Is the CCSD density matrix that of any state? GeSe at 2.6 Å, (6e, 6o)

The bond is stretched from 2.14 to 2.6 Å. H is the Coulomb Hamiltonian of 6 electrons in the 6 natural orbitals of a ¹A₁ CASSCF/def2-SVP solution, with 30 inner orbitals (15 a₁, 2 a₂, 7 b₁, 6 b₂) kept full. This finite model is defined by its integrals in double precision, and its lower bounds say nothing about the continuum.

Orbitals (C2v labels; main atomic weights):
1 (a₁): σ; Ge 4s 74%, Se 4p 24%
2 (a₁): σ; Ge 4p 40%, Se 4p 40%
3 (b₂): π; Se 4p 65%, Ge 4p 35%
4 (b₂): π*; Ge 4p 64%, Se 4p 35%
5 (a₁): σ*; Ge 4p 55%, Se 4p 35%
6 (b₁): Ge 4pπ

The determinant Φ with occupations |222000⟩ lies at −4474.6146 hartree. E is H's lowest singlet eigenvalue, in millihartree (mEh) from there, and −E will be called the correlation energy. Which positivity conditions do the CCSD moments break, and does that take the CCSD energy below E?

Energy bounds are rounded outwards (lower ones down, upper ones up), and the Hartree–Fock, MP2, CCSD and CCSD(T) energies towards E. The bounds' gaps, and the percentages that follow, come from the printed numbers.

⟨H⟩ is linear in the one- and two-electron density matrices (the moments), so its minimum under conditions that every state obeys is a lower bound, here certified in interval arithmetic. The minimizing moments are called the optimum. With annihilators a, occupations n = a†a and their total N, ⟨B†B⟩ ≥ 0 for any linear combination B of monomials aa (D), a†a† (Q) or a†a (G). For aaa (T1) or a†aa (T2), the three-electron terms cancel in ⟨B†B + BB†⟩ ≥ 0. The moments are spin-invariant, and obey the sum rules ⟨X(N − 6)⟩ = ⟨XS_z⟩ = 0 for X = 1 or a†a.

Full CI (56 ¹A₁ functions) gives a state Ψ with the leading weights |222000⟩ 0.859, |220200⟩ 0.071, |211110⟩ 0.022, |202020⟩ 0.0094, |112002⟩ 0.0081, |202002⟩ 0.0058. Ψ proves E ≤ −80.522 and is numerically exact, so a lower bound's gap to that is its own slack. MP2, CCSD (iterated from the CISD amplitudes) and CCSD(T) are floating-point values for the same H, on the restricted Hartree–Fock solution that Φ relaxes to. Its HOMO–LUMO gap is 0.29 hartree. In mEh from Φ, it lies at −3.277, MP2 at −56.104, CCSD at −76.432 and CCSD(T) at −79.881.

The CCSD moments are symmetrized matrix elements between its left (Λ) and right states. They obey the sum rules and give its energy, but since the two states differ, squares need not be positive. Like the optima, they are uncertified. In this selection, n with no arrow counts both spins, and S is an orbital's spin.
rounded mean of | Ψ | CCSD | DQG+T1+T2 | DQG
n₁ | 1.965 | 1.967 | 1.964 | 1.953
n₂ | 1.925 | 1.932 | 1.919 | 1.908
n₃ | 1.815 | 1.849 | 1.816 | 1.792
n₄ | 0.190 | 0.155 | 0.190 | 0.214
n₅ | 0.065 | 0.058 | 0.071 | 0.078
n₆ | 0.040 | 0.039 | 0.040 | 0.054
a†₄↑a†₄↓a₃↓a₃↑ | −0.257 | −0.238 | −0.254 | −0.268
a†₅↑a†₅↓a₂↓a₂↑ | −0.104 | −0.104 | −0.109 | −0.118
a†₆↑a†₆↓a₂↓a₂↑ | −0.077 | −0.076 | −0.079 | −0.100
S₃·S₄ | −0.017 | −0.014 | −0.017 | −0.014
S₂·S₅ | −0.016 | −0.012 | −0.015 | −0.021

An eigenvalue is the least value of a condition's mean square over B with coefficients of norm 1. For the CCSD moments:
condition | eigenvalue | its operator B
D | −0.00065 | 0.66 a₅↓a₅↑ − 0.59 a₄↓a₄↑ + 0.43 a₆↓a₆↑ − 0.14 a₃↓a₃↑ + …
Q | −0.00067 | 0.80 a†₃↑a†₃↓ − 0.45 a†₂↑a†₂↓ − 0.28 a†₁↑a†₁↓ + 0.19 a†₄↑a†₄↓ + 0.12 a†₁↑a†₂↓ + …
G | −0.00078 | 0.55 a†₂↑a₅↑ + 0.55 a†₂↓a₅↓ − 0.36 a†₃↑a₄↑ − 0.36 a†₃↓a₄↓ − 0.26 a†₁↑a₅↑ + …
T1 | −0.00041 | 0.55 a₅↑a₄↑a₁↓ − 0.51 a₅↑a₄↑a₂↓ − 0.40 a₅↓a₄↑a₁↑ + 0.37 a₅↓a₄↑a₂↑ + 0.28 a₅↓a₅↑a₃↑ + …
T2 | −0.0019 | 0.44 n₄↑a₃↑ + 0.39 n₄↓a₃↑ − 0.28 a†₃↓a₄↓a₄↑ + 0.24 a†₂↑a₅↑a₃↑ − 0.23 n₃↓a₃↑ + …

CCSD violates D, for example on orbitals 4 [π*] and 6 [Ge 4pπ]. For B = a₆↑a₄↑, B†B = n₄↑n₆↑ has the mean 0.00180 in Ψ, but −0.00012 in CCSD.

CCSD violates Q, for example on orbitals 3 [π], 4 [π*] and 5 [σ*]. Take B₁ = a†₅↑a†₅↓, B₂ = a†₄↑a†₄↓ and B₃ = a†₃↑a†₃↓.
rounded mean of | Ψ | CCSD
B₁†B₁ = (1−n₅↑)(1−n₅↓) = 1 − n₅↑ − n₅↓ + n₅↑n₅↓ | 0.95173 | 0.95797
B₂†B₂ = (1−n₄↑)(1−n₄↓) = 1 − n₄↑ − n₄↓ + n₄↑n₄↓ | 0.89087 | 0.90913
B₃†B₃ = (1−n₃↑)(1−n₃↓) = 1 − n₃↑ − n₃↓ + n₃↑n₃↓ | 0.07817 | 0.06240
B₁†B₂ = a₅↓a₅↑a†₄↑a†₄↓ = a†₄↑a†₄↓a₅↓a₅↑ | 0.00915 | 0.00985
B₁†B₃ = a₅↓a₅↑a†₃↑a†₃↓ = a†₃↑a†₃↓a₅↓a₅↑ | −0.02103 | −0.02237
B₂†B₃ = a₄↓a₄↑a†₃↑a†₃↓ = a†₃↑a†₃↓a₄↓a₄↑ | −0.25696 | −0.23806
For B = B₁ + 9B₂ + 34B₃, the last column gives ⟨B†B⟩ = 0.95797 + 81×0.90913 + 1156×0.06240 + 18×0.00985 − 68×0.02237 − 612×0.23806 = −0.30468, against 4.95186 in Ψ.

CCSD violates T1, for example on orbitals 1, 2 [σ], 5 [σ*] and 6 [Ge 4pπ]. Take B₁ = a₆↑a₅↓a₅↑, B₂ = a₆↑a₂↓a₂↑ and B₃ = a₆↑a₁↓a₁↑ (braces are anticommutators).
rounded mean of | Ψ | CCSD
{B₁†, B₁} = n₅↑n₅↓n₆↑ + (1−n₅↑)(1−n₅↓)(1−n₆↑) = 1 − n₅↑ − n₅↓ − n₆↑ + n₅↑n₅↓ + n₅↑n₆↑ + n₅↓n₆↑ | 0.93301 | 0.93861
{B₂†, B₂} = n₂↑n₂↓n₆↑ + (1−n₂↑)(1−n₂↓)(1−n₆↑) | 0.01663 | 0.01626
{B₃†, B₃} = n₁↑n₁↓n₆↑ + (1−n₁↑)(1−n₁↓)(1−n₆↑) | 0.01020 | 0.00988
{B₁†, B₂} = [n₆↑ + (1−n₆↑)]a†₅↑a†₅↓a₂↓a₂↑ = a†₅↑a†₅↓a₂↓a₂↑ | −0.10409 | −0.10365
{B₁†, B₃} = [n₆↑ + (1−n₆↑)]a†₅↑a†₅↓a₁↓a₁↑ = a†₅↑a†₅↓a₁↓a₁↑ | −0.04989 | −0.04941
{B₂†, B₃} = [n₆↑ + (1−n₆↑)]a†₂↑a†₂↓a₁↓a₁↑ = a†₂↑a†₂↓a₁↓a₁↑ | 0.01134 | 0.01147
For B = B₁ + 14B₂ − 11B₃, the last column gives ⟨B†B + BB†⟩ = 0.93861 + 196×0.01626 + 121×0.00988 − 28×0.10365 + 22×0.04941 − 308×0.01147 = −0.02689, against 0.11703 in Ψ.

CCSD violates T2, for example on orbitals 1, 2 [σ], 3 [π], 4 [π*] and 5 [σ*]. Take B₁ = a†₅↓a₃↑a₂↑, B₂ = a†₂↓a₅↑a₃↑, B₃ = a†₁↓a₅↑a₃↑ and B₄ = a†₅↓a₅↑a₄↑.
rounded mean of | Ψ | CCSD
{B₁†, B₁} = n₂↑n₃↑(1−n₅↓) + (1−n₂↑)(1−n₃↑)n₅↓ = n₅↓ + n₂↑n₃↑ − n₂↑n₅↓ − n₃↑n₅↓ | 0.87310 | 0.88579
{B₂†, B₂} = (1−n₂↓)n₃↑n₅↑ + n₂↓(1−n₃↑)(1−n₅↑) | 0.08426 | 0.07605
{B₃†, B₃} = (1−n₁↓)n₃↑n₅↑ + n₁↓(1−n₃↑)(1−n₅↑) | 0.08327 | 0.07260
{B₄†, B₄} = n₄↑n₅↑(1−n₅↓) + (1−n₄↑)(1−n₅↑)n₅↓ | 0.00836 | 0.00521
{B₁†, B₂} = [n₃↑ + (1−n₃↑)]a†₂↑a†₂↓a₅↓a₅↑ = a†₂↑a†₂↓a₅↓a₅↑ | −0.10409 | −0.10365
{B₁†, B₃} = −[n₃↑ + (1−n₃↑)]a†₁↓a†₂↑a₅↓a₅↑ = −a†₁↓a†₂↑a₅↓a₅↑ | 0.03029 | 0.03421
{B₁†, B₄} = [(1−n₅↓) + n₅↓]a†₂↑a†₃↑a₅↑a₄↑ = a†₂↑a†₃↑a₅↑a₄↑ | 0.05484 | 0.04818
{B₂†, B₃} = −[n₃↑n₅↑ − (1−n₃↑)(1−n₅↑)]a†₁↓a₂↓ = (1 − n₃↑ − n₅↑)a†₁↓a₂↓ | −0.00063 | −0.00181
{B₂†, B₄} = [n₅↑ + (1−n₅↑)]a†₃↑a†₅↓a₄↑a₂↓ = a†₃↑a†₅↓a₄↑a₂↓ | −0.02117 | −0.01833
{B₃†, B₄} = [n₅↑ + (1−n₅↑)]a†₃↑a†₅↓a₄↑a₁↓ = a†₃↑a†₅↓a₄↑a₁↓ | 0.00683 | 0.00530
For B = B₁ − 6B₂ + 2B₃ − 30B₄, the last column gives ⟨B†B + BB†⟩ = 0.88579 + 36×0.07605 + 4×0.07260 + 900×0.00521 + 12×0.10365 + 4×0.03421 − 60×0.04818 + 24×0.00181 − 360×0.01833 − 120×0.00530 = −0.09853, against 1.41770 in Ψ.

The lower bounds L are:
conditions | L | gap over −E | seconds
DQ | −273.216 | 239% | 0.08
DQG | −88.767 | 10% | 0.2
DQG+T1 | −84.430 | 4.9% | 0.2
DQG+T1+T2 | −81.216 | 0.86% | 0.7
Each comes with an identity ⟨H⟩ − L = a sum of squares, which holds for any moments that obey the sum rules. Split by condition, the certificates found give, in mEh:
certificate | moments | D | Q | G | T1 | T2 | rounding | ⟨H⟩ − L
DQ | Ψ | 92.810 | 99.884 | – | – | – | 0.000 | 192.694
DQ | CCSD | 86.702 | 110.082 | – | – | – | 0.000 | 196.784
DQG | Ψ | 0.322 | 1.471 | 6.451 | – | – | 0.001 | 8.245
DQG | CCSD | 0.286 | 2.034 | 10.015 | – | – | 0.000 | 12.335
DQG+T1 | Ψ | 0.104 | 0.576 | 2.226 | 1.000 | – | 0.002 | 3.908
DQG+T1 | CCSD | 0.230 | 0.884 | 5.856 | 1.028 | – | 0.000 | 7.998
DQG+T1+T2 | Ψ | 0.002 | 0.014 | 0.269 | 0.000 | 0.409 | 0.000 | 0.694
DQG+T1+T2 | CCSD | 0.016 | 0.032 | 0.932 | 0.000 | 3.805 | −0.001 | 4.784

CCSD is at least 4.090 mEh above E (about 5.1% of −E), although no state has its moments. CCSD(T) is at least 0.641 mEh above E (about 0.80% of −E). MP2 is at least 24.418 mEh above E (about 30% of −E).